A moment bootstrap for the extended Hubbard model on the square lattice at n = 2/3

Spin-½ electrons move on an infinite two-dimensional lattice. The bond vectors, in the lattice basis, are (1,0), (0,1). Each site has four bonds.

  H = Σ_bonds [−t T_ij + V n_i n_j] + Σ_sites U d_i,

with T_ij = Σ_σ (c†_iσ c_jσ + h.c.), n_i = n_i↑ + n_i↓ and d_i = n_i↑ n_i↓. Here t = 1, V = 1.5 and U = 1. There are n = 2/3 electrons per site, and e is the ground-state energy per site. Which families of operators raise the lower bound on e most?

Bounds on e are rounded outwards (lower ones down, upper ones up). Gaps and percentages come from the rounded bounds.

For any operators O_a, the matrix ⟨O_a† O_b⟩ is positive semidefinite. The expectation values (moments) of a ground state averaged over the symmetries of H obey this. So the least energy of all symmetric moments that do, and that have the given density, is a lower bound, which a sum of squares certifies. Sites are named by position, so 10 is the site at (1,0). The equation of motion
  [c↑(11), H] = −[c↑(01) + c↑(10) + c↑(12) + c↑(21)] + n↓(11) c↑(11) + 1.5 [n(01) + n(10) + n(12) + n(21)] c↑(11)
suggests which O to try.

Positive density matrices on single bonds, kept throughout, give e ≥ −2.1470. At that optimum the amplitudes g = ⟨c†_i↑ c_j↑⟩ around a site have Σg² = 4 × 0.3257² ≈ 0.424, above Pauli's limit ⟨n↑⟩(1 − ⟨n↑⟩) = 0.333 × 0.667 ≈ 0.222. Operators are taken from windows: those of radius 0 to 2, counted in bonds, around the sites 00 01 02 10 11 hold 5, 14 and 27 sites. Taking as O every c_i and c†_i in the largest window gives −1.3891. That optimum has Σg² = 4 × 0.195² ≈ 0.152. The site is empty, spin up, spin down or doubly occupied with probabilities 0.499, 0.168, 0.168 and 0.165, for which Cauchy–Schwarz allows 0.168(√0.499 + √0.165)² ≈ 0.208. Adding b_iσ = (2n_i,−σ − 1)c_iσ gives −1.2456. With windows of radius 0, 1 and 2 this bound is −1.5455, −1.2810 and −1.2456.

Upper bounds come from trial states. Uncorrelated sites, filled at random so as to minimize just the on-site terms, have energy 4/3. A Hartree–Fock state in a doubled cell (local spins up to 0.04, hardly any net spin, densities that differ by up to 0.94 on equivalent sites) gives e ≤ −0.3856. Separate strips holding 7/8 of the bonds, in matrix-product states of bond dimension 50, give e ≤ −0.2805. Large domains of trial states with densities 1/2 and 1 give e ≤ −0.4063. A gap is the distance from a lower bound to −0.4063, relative to the energy 4/3 + 0.4063 ≈ 1.7396 gained over the uncorrelated sites.

Each round now tries every remaining family and keeps the best. One-site operators fill the window of radius 2, and the others that of radius 1, which has 19 bonds. Here a pair i, j is a bond; a triple i, j, k is any three connected sites; l is two bonds from i; ñ_i = n_i − 1; S is the spin. Adjoints and all spin components are included. The 4-site ρ is the density matrix of the sites 00 01 10 11. A ground state also has ⟨[H, O]⟩ = 0, which is tried for number-conserving O of low degree whose equation needs no new moments. Trials above a size limit were skipped. Each entry is the rise of the rounded lower bound, in percent of the distance 0.8393 from −1.2456 to the upper bound, and 0 stands for anything under 0.05.
family | new moments at first | round 1 | round 2 | round 3 | round 4 | round 5
{n_i, n_i², S_i, c†_i c_j} | 194 | 20.5 | 0.3 | 0 | 0 | 0
{c_i c_i, c_i c_j} | 72 | 5.6 | 0.5 | 0 | 0 | 0
ñ_i c_j | 133 | 50.6 | kept | kept | kept | kept
S_i c_j | 181 | 4.3 | 5.5 | 1.0 | kept | kept
c†_i c_j c_j | 133 | 3.8 | 3.9 | 0.9 | 1.2 | kept
S_i S_j | 51 | 0 | 0 | 0 | 0 | 0
{c†_i b_j, b†_i b_j} | 427 | 0.1 | 0 | 0 | 0 | not tried
S_i b_j | 181 | 1.7 | 0.8 | 0.1 | 0.6 | not tried
c_i c_j c_k | 408 | 0 | 0 | 0 | 0 | not tried
c†_i c_l | 157 | 0 | 0 | 0 | 0 | 0
ñ_i c_l | 267 | 0.3 | 16.8 | kept | kept | kept
4-site ρ | 162 | 33.3 | 8.8 | 0.5 | 0.6 | 0.6
⟨[H, O]⟩ = 0 | 0 | no equations | no equations | no equations | no equations | 0.1
Once ñ_i c_j is in, the gain from ñ_i c_l grows from 0.3% to 16.8%. Most of what 4-site ρ offered in round 1 is also supplied by ñ_i c_j. Most of what {n_i, n_i², S_i, c†_i c_j} offered in round 1 is also supplied by ñ_i c_j.

In the ladder each row adds to those above it. The last columns are some uncertified means at one optimum. Sums and limits use their unrounded values.
added | moments | largest matrix | seconds for this solve alone | lower bound | gap | d_i | T_ij | n_i n_j | S_i·S_j | Σg² | its Cauchy–Schwarz limit
bonds only | 10 | 4 | <0.1 | −2.1470 | 100% | 0.108 | 1.303 | 0.117 | −0.088 | 0.424 | 0.222
c_i | 27 | 27 | <0.1 | −1.3891 | 56% | 0.165 | 0.781 | 0.002 | −0.002 | 0.152 | 0.208
b_i | 61 | 54 | 0.1 | −1.2456 | 48% | 0.145 | 0.761 | 0.044 | −0.033 | 0.145 | 0.217
ñ_i c_j | 194 | 92 | 0.5 | −0.8205 | 24% | 0.157 | 0.654 | 0.110 | −0.022 | 0.107 | 0.212
ñ_i c_l | 578 | 148 | 3 | −0.6793 | 16% | 0.166 | 0.643 | 0.147 | −0.055 | 0.103 | 0.207
S_i c_j | 959 | 186 | 5 | −0.6711 | 15% | 0.168 | 0.646 | 0.151 | −0.041 | 0.104 | 0.207
c†_i c_j c_j | 1365 | 224 | 12 | −0.6614 | 15% | 0.171 | 0.648 | 0.155 | −0.042 | 0.105 | 0.205
4-site ρ | 1489 | 224 | 17 | −0.6565 | 14% | 0.171 | 0.646 | 0.155 | −0.043 | 0.104 | 0.205

From the bound −0.6565 after round 5, leaving out c_i costs 0.2751; ñ_i c_j costs 0.1856; ñ_i c_l costs 0.0465; b_i costs 0.0305; c†_i c_j c_j costs 0.0095; S_i c_j costs 0.0090; 4-site ρ costs 0.0049.

The gap 0.2502 of the best bound splits among the terms of H by the difference of their uncertified means:
term | coefficient per site | mean in the bound | in the best trial state | part of the gap
d_i | 1 | 0.1705 | 0.1959 | 0.025
T_ij | −2 | 0.6461 | 0.5627 | 0.167
n_i n_j | 3 | 0.1551 | 0.1744 | 0.058

Result: −0.6565 ≤ e ≤ −0.4063, a gap of 14%. The best single-domain mean-field energy found, −0.3856, is too high by 0.0207 to 0.2709.